Lower bounds from smaller clusters, for charges (+2, −1, −1, −1) of masses (∞, 3, 2, 1)

Four point charges move in continuous three-dimensional space, with H = Σ pᵢ²/2mᵢ + Σᵢ<ⱼ qᵢqⱼ/rᵢⱼ and ħ = 1. Particles 1 to 4 have charges +2, −1, −1, −1 and masses ∞, 3, 2, 1. E is the bottom of the spectrum. Labels such as 12 name groups of particles. Bound E by splitting H.

Bounds are rounded outwards (lower ones down, upper ones up). Gaps, and percentages of them, come from the printed numbers.

If H is split into pieces, E is at least the sum of their ground energies. An attraction −g/r with kinetic energy νk²/2, where the momentum k is conjugate to the separation, has the ground energy −g²/(2ν). An isolated pair has ν = 1/mᵢ + 1/mⱼ:
attracting pairs | g | ν | energy alone
12 | 2 | 1/3 | −6
13 | 2 | 0.5 | −4
14 | 2 | 1 | −2

Drop the repulsions (23, 24, 34) and divide each particle's kinetic energy equally among its attractions. Rounded down, the pairs get ν₁₂ = 1/3; ν₁₃ = 0.5; ν₁₄ = 1, so E ≥ −½[4/(1/3) + 4/0.5 + 4/1] = −12.000. Letting each k mix in the other particles' momenta was found to gain under 2%.

A triple can also keep part of a repulsion. Each takes a positive part of the kinetic form, which fixes its three ν (rounded here, with their shares of the isolated values; the rest of each is spent in triples that lack that pair). Its energy is at least inf (hφ)/φ for its Hamiltonian h and any φ > 0 (Barta). Here log φ is a polynomial of 255 terms in compactified distances, and Bernstein expansions verify the infimum. With optimized shares:
123: potential −1.48/r₁₂ − 1.52/r₁₃ + 1/r₂₃, with ν₁₂ = 0.2412 (72%), ν₁₃ = 0.3413 (68%), ν₂₃ = 0.5588 (67%). Its pair 12 alone would have −4.541, and the triple is above −5.2863.
124: potential −0.52/r₁₂ − 1.04/r₁₄ + 1/r₂₄, with ν₁₂ = 0.09204 (28%), ν₁₄ = 0.36816 (37%), ν₂₄ = 0.46020 (35%). Its pair 12 alone would have −1.469, and the triple is above −1.4780.
134: potential −0.48/r₁₃ − 0.96/r₁₄ + 1/r₃₄, with ν₁₃ = 0.1580 (32%), ν₁₄ = 0.6318 (63%), ν₃₄ = 0.7898 (53%). Its pair 13 alone would have −0.7291, and the triple is above −0.7334.
So E ≥ −5.2863 − 1.4780 − 0.7334 ≥ −7.498.

From above, the separately calculated fragments 123 + 4 give E ≤ −7.433, which 200 correlated Gaussians don't improve. Relative to that energy:
pieces | E ≥ | gap | seconds
pairs, equal shares | −12.000 | 61% | –
triples | −7.498 | 0.87% | 54
Thus −7.498 ≤ E ≤ −7.433, from the row for triples. Triples close 99% of the gap that pairs leave.

The rest is uncertified. The triples' own trial energies add up to −7.471, so up to about 42% of their gap comes from bounding them, and the rest from the splitting. With the repulsions dropped, the best triples would give about −12.0. The last column is the loss, relative to |E|, of the best splitting without that triple and its copies.
triple | loss without it
123 | 34%
124 | 10%
134 | 7.4%